Order of two Bloch levels at X in a rectangular lattice with plane group pg

A particle in the infinite continuum has H = −∇² + V, with

V = −0.3 C₁ + 0.2 C₂ − 0.2 C₃
C₁ = cos x
C₂ = sin x sin y
C₃ = cos x sin 2y

The coordinates are the phases bᵢ·r of the cell's reciprocal basis, so ∇² = ∂x² + 0.5∂y², with energies in units of ħ²b₁²/2m. Reciprocal vectors G = (h, j) have integer entries, and |G|² = h² + 0.5j².

At Bloch vector k = (1/2, 0), sector A is odd under (x, y) → (−x, y + π). Sector B is even under (−x, y + π). Bound their lowest levels, E_A and E_B, and Δ = E_B − E_A.

Bounds are rounded outwards (lower ones down, upper ones up). Percentages, and bounds on Δ for this V, come from the printed numbers.

Term by term V ≥ −(0.3×1 + 0.2×1 + 0.2×1) = −0.7, and subdividing the cell proves V ≥ v = −0.521.

Sector A has symmetrized waves of kinetic energy 0.25, 0.75, 0.75, …, of which nine are needed.

function | kinetic energy t | mean square
f₁ = sin(x/2) | 0.25 | 1/2
f₂ = cos(x/2) sin y | 0.75 | 1/4
f₃ = sin(3x/2) | 2.25 | 1/2
f₄ = sin(x/2) sin 2y | 2.25 | 1/4
f₅ = cos(3x/2) sin y | 2.75 | 1/4
f₆ = sin(3x/2) sin 2y | 4.25 | 1/4
f₇ = sin(5x/2) | 6.25 | 1/2
f₈ = cos(5x/2) sin y | 6.75 | 1/4
f₉ = sin(5x/2) sin 2y | 8.25 | 1/4

C₁f₁ = −(1/2) f₁ + (1/2) f₃
C₂f₁ = (1/2) f₂ − (1/2) f₅
C₃f₁ = −(1/2) f₄ + (1/2) f₆
Vf₁ = 0.15 f₁ + 0.1 f₂ − 0.15 f₃ + 0.1 f₄ − 0.1 f₅ − 0.1 f₆
C₁f₃ = (1/2) f₁ + (1/2) f₇
C₂f₃ = (1/2) f₂ − (1/2) f₈
C₃f₃ = (1/2) f₄ + (1/2) f₉
Vf₃ = −0.15 f₁ + 0.1 f₂ − 0.1 f₄ − 0.15 f₇ − 0.1 f₈ − 0.1 f₉

So f₁ has energy θ = 0.25 + 0.15 = 0.4, and squared couplings (after normalization) w₂ = 0.1²/2 = 0.005, w₃ = 0.15² = 0.0225, w₄ = 0.1²/2 = 0.005, w₅ = 0.1²/2 = 0.005 and w₆ = 0.1²/2 = 0.005. Orthogonal to f₁ and f₃, H ≥ t + v ≥ 0.75 − 0.521 = 0.229. So E = 0.195 is a lower bound if the Schur complement of H − E on f₁ and f₃ is nonnegative. Each other function lowers that by at most the product of its couplings over t + v − E, which leaves 1/2 × [[a, b], [b, c]], with
a = 0.205 − 0.005/0.034 − 0.005/1.534 − 0.005/2.034 − 0.005/3.534 ≥ 0.0508
c = 2.055 − 0.005/0.034 − 0.005/1.534 − 0.0225/5.534 − 0.005/6.034 − 0.005/7.534 ≥ 1.8991
|b| = |−0.15 − 0.005/0.034 + 0.005/1.534| ≤ 0.2938
As a > 0 and ac ≥ b², E_A ≥ 0.195. From above, f₁ + u f₃ has energy (0.4 − 0.3 u + 2.25 u²)/(1 + u²), and u = 0.081 gives E_A ≤ 0.388.

Sector B starts at t = 0.25, 0.75, 0.75, …, of which nine are needed.

function | t | mean square
g₁ = cos(x/2) | 0.25 | 1/2
g₂ = sin(x/2) sin y | 0.75 | 1/4
g₃ = cos(3x/2) | 2.25 | 1/2
g₄ = cos(x/2) sin 2y | 2.25 | 1/4
g₅ = sin(3x/2) sin y | 2.75 | 1/4
g₆ = cos(3x/2) sin 2y | 4.25 | 1/4
g₇ = cos(5x/2) | 6.25 | 1/2
g₈ = sin(5x/2) sin y | 6.75 | 1/4
g₉ = cos(5x/2) sin 2y | 8.25 | 1/4

C₁g₁ = (1/2) g₁ + (1/2) g₃
C₂g₁ = (1/2) g₂ + (1/2) g₅
C₃g₁ = (1/2) g₄ + (1/2) g₆
Vg₁ = −0.15 g₁ + 0.1 g₂ − 0.15 g₃ − 0.1 g₄ + 0.1 g₅ − 0.1 g₆
C₁g₃ = (1/2) g₁ + (1/2) g₇
C₂g₃ = −(1/2) g₂ + (1/2) g₈
C₃g₃ = (1/2) g₄ + (1/2) g₉
Vg₃ = −0.15 g₁ − 0.1 g₂ − 0.1 g₄ − 0.15 g₇ + 0.1 g₈ − 0.1 g₉

Here θ = 0.25 − 0.15 = 0.1, and w₂ = 0.1²/2 = 0.005, w₃ = 0.15² = 0.0225, w₄ = 0.1²/2 = 0.005, w₅ = 0.1²/2 = 0.005 and w₆ = 0.1²/2 = 0.005. Keeping g₁ and g₃, with E = 0.0571 below 0.75 − 0.521:
a = 0.0429 − 0.005/0.1719 − 0.005/1.6719 − 0.005/2.1719 − 0.005/3.6719 ≥ 0.00715
c = 2.1929 − 0.005/0.1719 − 0.005/1.6719 − 0.0225/5.6719 − 0.005/6.1719 − 0.005/7.6719 ≥ 2.15539
|b| = |−0.15 + 0.005/0.1719 − 0.005/1.6719| ≤ 0.12391
As a > 0 and ac ≥ b², E_B ≥ 0.0571. From above, g₁ + u g₃ has energy (0.1 − 0.3 u + 2.25 u²)/(1 + u²), and u = 0.069 gives E_B ≤ 0.0896.

So far −0.3309 ≤ Δ ≤ −0.1054, which already puts B lower. Now let P project on a sector's n functions of least kinetic energy, listed above or not. Ritz's upper bound ignores the rest. Schur's lower bound keeps the couplings to them, but lowers V to −0.521 among them. Aronszajn's lowers W = V + 0.521 ≥ 0 to WP(PWP)⁻¹PW, and also bounds the second level, which Temple's inequality needs.

sector | n | Ritz (upper) | Schur | Aronszajn | Temple | (upper − best lower)/splitting | time
A | 1 | 0.40 | 0.20 | 0.20 | no bound | 71% | 3 ms
A | 3 | 0.377 | 0.351 | 0.352 | 0.138 | 8.9% | 3 ms
A | 8 | 0.3601 | 0.3584 | 0.3585 | 0.3303 | 0.57% | 3 ms
A | 21 | 0.35866200 | 0.35866155 | 0.35866155 | 0.35863646 | 0.00016% | 4 ms
B | 1 | 0.100 | 0.051 | 0.056 | −0.230 | 16% | 3 ms
B | 3 | 0.094 | 0.073 | 0.074 | 0.043 | 7.1% | 2 ms
B | 8 | 0.0790 | 0.0772 | 0.0773 | 0.0710 | 0.60% | 3 ms
B | 21 | 0.0774777 | 0.0774764 | 0.0774764 | 0.0774618 | 0.00046% | 3 ms

Hence −0.28118560 ≤ Δ ≤ −0.28118385, and B is lower. Among all the levels at this k (uncertified), E_A is band 2 and E_B is band 1.

First-order perturbation theory gives Δ = −0.3. Second order gives 0.4 − 0.005/0.5 − 0.0275/2 − 0.005/2.5 − 0.005/4 ≈ 0.3730 for A, which is provably too high, by about 5.1% of |Δ|. For B it gives 0.1 − 0.005/0.5 − 0.0275/2 − 0.005/2.5 − 0.005/4 ≈ 0.0730, which is provably too low, by about 1.6% of |Δ|.

With λV in place of V, second order predicts Δ ≈ −0.3 λ.

λ | predicted | certified Δ
−1 | 0.300 | [0.281, 0.282]
0.25 | −0.0750 | [−0.0748, −0.0747]
0.5 | −0.150 | [−0.149, −0.148]
1 | −0.300 | [−0.282, −0.281]
2 | −0.600 | [−0.356, −0.355]
4 | −1.20 | [−0.265, −0.264]